Building a superpotential for a cored Dehnen halo, one function at a time

In the continuum in three dimensions, H = −½∇² + V(r) (ħ = 1, unit mass), with V(r) = −80(1 + 2r)/(1 + r)². Bound the lowest level E with ℓ = 0 and with ℓ = 1 by factorizing H. Errors are relative to the binding energy.

Bounds are rounded outwards (lower ones down, upper ones up). Errors come from the printed numbers, unless stated otherwise.

For ℓ = 0 and any φ(r), let A = d/dr − 1/r + φ. On reduced radial functions H = ½A†A + L, where L = V + ½(φ′ + 2φ/r − φ²), so E ≥ inf L (Barta), as A†A ≥ 0. If the solution of Au = 0 has a finite norm and energy, it gives the upper bound ⟨L⟩. Maximizing inf L is a convex problem. Of 27 candidate terms, each step adds the one that does best and can be rounded and proved in interval arithmetic, with near ties going to the shorter formula. A few of the others, picked by rank, are compared with it, using unrounded and uncertified optima. The tables give each step's bounds, L at a few radii, and the time to round and prove the lower bound. Errors are measured from the middle of the node count's interval.

1. Alone, r/(1 + r²) leaves an error of 0.58%. Using r e^(−r²) instead would make it 1.6 times as large, and using r/√(0.25 + r²) instead would make it 1.9 times as large. With φ = 8.1r/(1 + r²), L = 12.15/(1 + r²) − 80/(1 + r)² − 160r/(1 + r)² − 40.905r²/(1 + r²)² ≥ −67.94, tightest at r ≈ 0.49. Here u = r (1 + r²)^(−4.05).
2. Adding r e^(−r²) removes 63% of the error. That gain would be 45% as large with r/√(1 + r²), 2.8% with r e^(−10r) and 2.4% with 1/(1 + r). With φ = 17.2r/(1 + r²) − 8.99r e^(−r²), L = 25.8/(1 + r²) − 80/(1 + r)² − 160r/(1 + r)² − 165.12r²/(1 + r²)² − 13.485e^(−r²) + 8.99r²e^(−r²) + 154.628r²e^(−r²)/(1 + r²) − 40.41005r²e^(−2r²) ≥ −67.69, tightest at r ≈ 0 and 0.48. Here u = r (1 + r²)^(−8.6) exp(−4.495e^(−r²)).
3. Adding r e^(−100r²) removes 7.0% of the error. That gain would be 90% as large with e^(−10r), 73% with 1/√r and 61% with r/√(1 + r²). With φ = 17.3r/(1 + r²) − 9.19r e^(−r²) + 0.4r e^(−100r²), φ′ = −17.3(1 + r)(r − 1)/(1 + r²)² + 9.19(2r² − 1)e^(−r²) + (0.4 − 80r²)e^(−100r²) and L ≥ −67.68, tightest at r ≈ 0.13 and 0.44.

A validated node count gives −67.546266 < E < −67.546265.
step | lower | error | upper | error | L(0.07) | L(0.24) | L(0.42) | L(0.64) | L(1) | time
1 | −67.94 | 0.58% | −67.451 | 0.14% | −67.77 | −67.62 | −67.89 | −67.63 | −64.15 | 20 ms
2 | −67.69 | 0.21% | −67.54530 | 0.0014% | −67.61 | −67.48 | −67.66 | −67.53 | −67.06 | 70 ms
3 | −67.68 | 0.20% | −67.5439 | 0.0035% | −67.51 | −67.58 | −67.67 | −67.43 | −66.92 | 0.1 s

Refitting without one term multiplies the final unrounded error by 4.8 (r/(1 + r²)), 3.0 (r e^(−r²)) and 1.1 (r e^(−100r²)).

For ℓ = 1, L = V + ½(φ′ + 4φ/r − φ²).

1. Alone, r e^(−0.5r) leaves an error of 0.090%. Using r/√(1 + r²) instead would make it 12 times as large, and using r/(1 + r²) instead would make it 14 times as large. With φ = 8.06r e^(−0.5r), L = 20.15e^(−0.5r) − 2.015r e^(−0.5r) − 80/(1 + r)² − 160r/(1 + r)² − 32.4818r²e^(−r) ≥ −61.137, tightest at r ≈ 0.64.
2. Adding r e^(−r²) removes 60% of the error. That gain would be 88% as large with r/(1 + r²). With φ = 8.36r e^(−0.5r) − 0.29r e^(−r²), L = 20.9e^(−0.5r) − 2.09r e^(−0.5r) − 80/(1 + r)² − 160r/(1 + r)² − 34.9448r²e^(−r) − 0.725e^(−r²) + 0.29r²e^(−r²) + 2.4244r²e^(−r(0.5 + r)) − 0.04205r²e^(−2r²) ≥ −61.104, tightest at r ≈ 0.38 and 0.84.
3. Adding r/(1 + r²) removes 41% of the error. That gain would be 62% as large with r e^(−25r²). With φ = 7.6r e^(−0.5r) − 1.2r e^(−r²) + 1.639r/(1 + r²), φ′ = 3.8(2 − r)e^(−0.5r) + 1.2(2r² − 1)e^(−r²) − 1.639(1 + r)(r − 1)/(1 + r²)² and L ≥ −61.095, tightest at r ≈ 0.50 and 0.91.

A validated node count gives −61.0823 < E < −61.0822.
step | lower | error | upper | error | L(0.2) | L(0.41) | L(0.61) | L(0.86) | L(1) | time
1 | −61.137 | 0.090% | u ∉ L² | – | −60.974 | −61.117 | −61.136 | −61.083 | −60.950 | 20 ms
2 | −61.104 | 0.036% | u ∉ L² | – | −60.992 | −61.102 | −61.089 | −61.102 | −61.071 | 60 ms
3 | −61.095 | 0.021% | u ∉ L² | – | −60.952 | −61.091 | −61.092 | −61.094 | −61.090 | 90 ms

At step 3 the dual optimum (uncertified), the lowest-energy distribution that these terms can't rule out, puts probabilities 0.663 and 0.337 at r ≈ 0.488 and 0.924. Its ⟨r⟩ ≈ 0.635 and ⟨V⟩ ≈ −68.1 compare with the true 0.633 and −68.1.